Contact forces on a line: energy bounds for AAB, AAC and AABC with masses 4 : 2 : 1

Particles on a continuous line, at zero total momentum, have H = Σpᵢ²/2mᵢ − Σgᵢⱼ δ(xᵢ − xⱼ), with ħ = 1, masses m_A = 4, m_B = 2 and m_C = 1, and couplings g_AA = 3, g_AB = 4, g_AC = 4 and g_BC = 4. Like particles are bosons. Bound the bottom E of the spectrum of AAB, AAC and AABC, and test its stability.

Bounds given as decimals are rounded outwards (lower ones down, upper ones up), and decimal values of ε down. Percentages come from the printed numbers.

Pairs. If the kinetic energy is shared out as Σaᵢⱼpᵢⱼ², with pᵢⱼ conjugate to xᵢ − xⱼ, each attractive pair contributes at least −g²/4a. With μ the reduced mass, the naive a = 1/[2μ(N − 1)], for N particles, drops the pairs' overall motion, and Hall and Post's a = (mᵢ + mⱼ)/(2μΣm) does not. Their optimized version also mixes spectators' momenta into each pᵢⱼ (particles are numbered alphabetically). Percentages are gaps to the best upper bound, relative to its size.
For AAB, the attractive pairs AA and AB get a = (1/8, 3/16) and E ≥ −18 + 2 × (−64/3) = −182/3 (49%), or a = (1/5, 9/40) and E ≥ −45/4 + 2 × (−160/9) = −1685/36 (15%). With p₁₂ = (p₁ − p₂)/2 and p₁₃ = (p₁ − p₃)/2 + (1/10)p₂, the shares can be a = (0.17187, 0.24414), rounded down, and E ≥ −45.86 (13%).
For AAC, the attractive pairs AA and AC get a = (1/8, 5/16) and E ≥ −18 + 2 × (−64/5) = −218/5 (49%), or a = (2/9, 25/72) and E ≥ −81/8 + 2 × (−288/25) ≥ −33.17 (13%). With p₁₂ = (p₁ − p₂)/2 and p₁₃ = (p₁ − p₃)/2 + (1/4)p₂, the shares can be a = (0.2040, 0.3673), rounded down, and E ≥ −32.81 (12%).
For AABC, the attractive pairs AA, AB, AC and BC get a = (1/12, 1/8, 5/24, 1/4) and E ≥ −27 + 2 × (−32) + 2 × (−96/5) − 16 = −727/5 (80%), or a = (2/11, 9/44, 25/88, 9/44) and E ≥ −99/8 + 2 × (−176/9) + 2 × (−352/25) − 176/9 ≥ −99.21 (23%). With p₁₂ = (p₁ − p₂)/2, p₁₃ = (p₁ − p₃)/2 + (1/10)(p₂ + p₄), p₁₄ = (p₁ − p₄)/2 + (1/4)(p₂ + p₃) and p₃₄ = (p₃ − p₄)/2 + (1/6)(p₁ + p₂), the shares can be a = (0.14814, 0.21219, 0.27160, 0.29166), rounded down, and E ≥ −96.07 (19%).

Orderings. Cut space into the orderings of the particles, and split each contact's g into shares y and y′ for the two orderings that meet there. In one ordering, give the particles numbers u that step up by y from left to right. Completing the squares |∂ᵢΨ + 2mᵢuᵢΨ|², with Σmu shifted to 0, absorbs those shares and leaves the energy ε = −2[Σmu² − (Σmu)²/Σm], so E ≥ min ε. One choice is y = g/2. Another is Barta's, 2mᵢuᵢ = −∂ᵢ ln ψ for ψ = exp(−Σκᵢⱼ|xᵢ − xⱼ|) with κ = μg, and then ε is ψ's local energy. Mirror images are counted together.
For AAB, κ = 6 (AA) and 16/3 (AB).
ordering | ε for y = g/2 | 2mu from ψ | its ε
AAB | −166/5 | −34/3, 2/3, 32/3 | −401/9
ABA | −64 | −34/3, 0, 34/3 | −289/9
Halving is limited by ABA, where u = (0, 2, 4) and E ≥ −2[72 − 20²/10] = −64 (57%). Barta's choice is limited by AAB, and gives E ≥ −401/9 (9.5%).
For AAC, κ = 6 (AA) and 16/5 (AC).
ordering | ε for y = g/2 | 2mu from ψ | its ε
AAC | −202/9 | −46/5, 14/5, 32/5 | −801/25
ACA | −64 | −46/5, 0, 46/5 | −529/25
Halving is limited by ACA, where u = (0, 2, 4) and E ≥ −2[68 − 18²/9] = −64 (118%). Barta's choice is limited by AAC, and gives E ≥ −801/25 (9.2%).
For AABC, κ = 6 (AA), 16/3 (AB), 16/5 (AC) and 8/3 (BC).
ordering | ε for y = g/2 | 2mu from ψ | its ε
AABC | −718/11 | −218/15, −38/15, 8, 136/15 | −6323/75
AACB | −958/11 | −218/15, −38/15, 56/15, 40/3 | −78.62
ABAC | −1024/11 | −218/15, −8/3, 122/15, 136/15 | −77.56
ABCA | −1648/11 | −218/15, −8/3, 8/3, 218/15 | −58.14
ACAB | −1280/11 | −218/15, −8/3, 58/15, 40/3 | −76.28
BAAC | −53 | −40/3, −58/15, 122/15, 136/15 | −95.69
Halving is limited by ABCA, where u = (0, 2, 4, 6) and E ≥ −2[168 − 32²/11] = −1648/11 (86%). Barta's choice is limited by BAAC, and gives E ≥ −95.69 (18%).

Best shares. Maximizing min ε, with y + y′ ≥ g at each contact, is a convex problem, whose solution is rounded here. The last column compares its multipliers with the orderings' probabilities in the best one-term trial state, each rounded so that they add up to 1. For AAB:
ordering | y | ε | probability
AAB | 1.5, 2.403 | −40.82 | 0.717 / 0.706
ABA | 1.597, 1.597 | −40.81 | 0.283 / 0.294
So E ≥ −40.82 (0.32%, 0.04 s).
For AAC:
ordering | y | ε | probability
AAC | 1.5, 2.643 | −29.47 | 0.783 / 0.757
ACA | 1.357, 1.357 | −29.47 | 0.217 / 0.243
So E ≥ −29.47 (0.44%, 0.01 s).
For AABC:
ordering | y | ε | probability
AABC | 1.5, 2.27, 2.44 | −81.06 | 0.207 / 0.206
AACB | 1.5, 2.18, 1.56 | −81.02 | 0.134 / 0.136
ABAC | 1.44, 1.73, 3.11 | −80.84 | 0.191 / 0.194
ABCA | 1.46, 2, 0.89 | −81.04 | 0.094 / 0.111
ACAB | 0.9, 1.82, 2.54 | −81.07 | 0.126 / 0.129
BAAC | 2.56, 1.5, 3.1 | −81.08 | 0.248 / 0.224
So E ≥ −81.08, and with six decimals in y, E ≥ −81.02 (0.32%, 0.03 s).

Upper bounds. The state exp(−Σ c × gap between neighbours) is continuous if each rate c depends only on the two groups that the gap separates, and an ordering then has weight Π1/c, as does its mirror image.
For AAB, ψ has c = 34/3 (A|AB) and 32/3 (B|AA), and the weighted mean of its ε gives E ≤ −3043/75. Rates (12, 10) give −40.58, and a sum of six such terms gives −40.69 (0.2 s).
For AAC, ψ has c = 46/5 (A|AC) and 32/5 (C|AA), and the weighted mean of its ε gives E ≤ −29.23. Rates (9.5, 6.1) give −29.31, and a sum of six such terms gives −29.34 (0.3 s).
For AABC, ψ has c = 218/15 (A|ABC), 40/3 (B|AAC), 136/15 (C|AAB), 256/15 (AA|BC) and 86/5 (AB|AC), and the weighted mean of its unrounded ε gives E ≤ −80.36. Rates (15, 13, 8.6, 17, 18) give −80.53, and a sum of six such terms gives −80.76 (1.3 s).

Result. The same method bounds the fragments, whose energies are the break-up thresholds. For AAB, −40.82 ≤ E ≤ −40.69. The thresholds obey E(AB) ≥ −32/3 and E(AA) ≥ −9, so AAB is stable by at least 30. For AAC, −29.47 ≤ E ≤ −29.34. The thresholds obey E(AA) ≥ −9 and E(AC) ≥ −32/5, so AAC is stable by at least 20. For AABC, −81.02 ≤ E ≤ −80.76. The thresholds obey E(AAB) ≥ −40.82, E(ABC) ≥ −29.63, E(AAC) ≥ −29.47 and E(AC) + E(AB) ≥ −17.07, and the rest are no lower than the last, so AABC is stable by at least 39.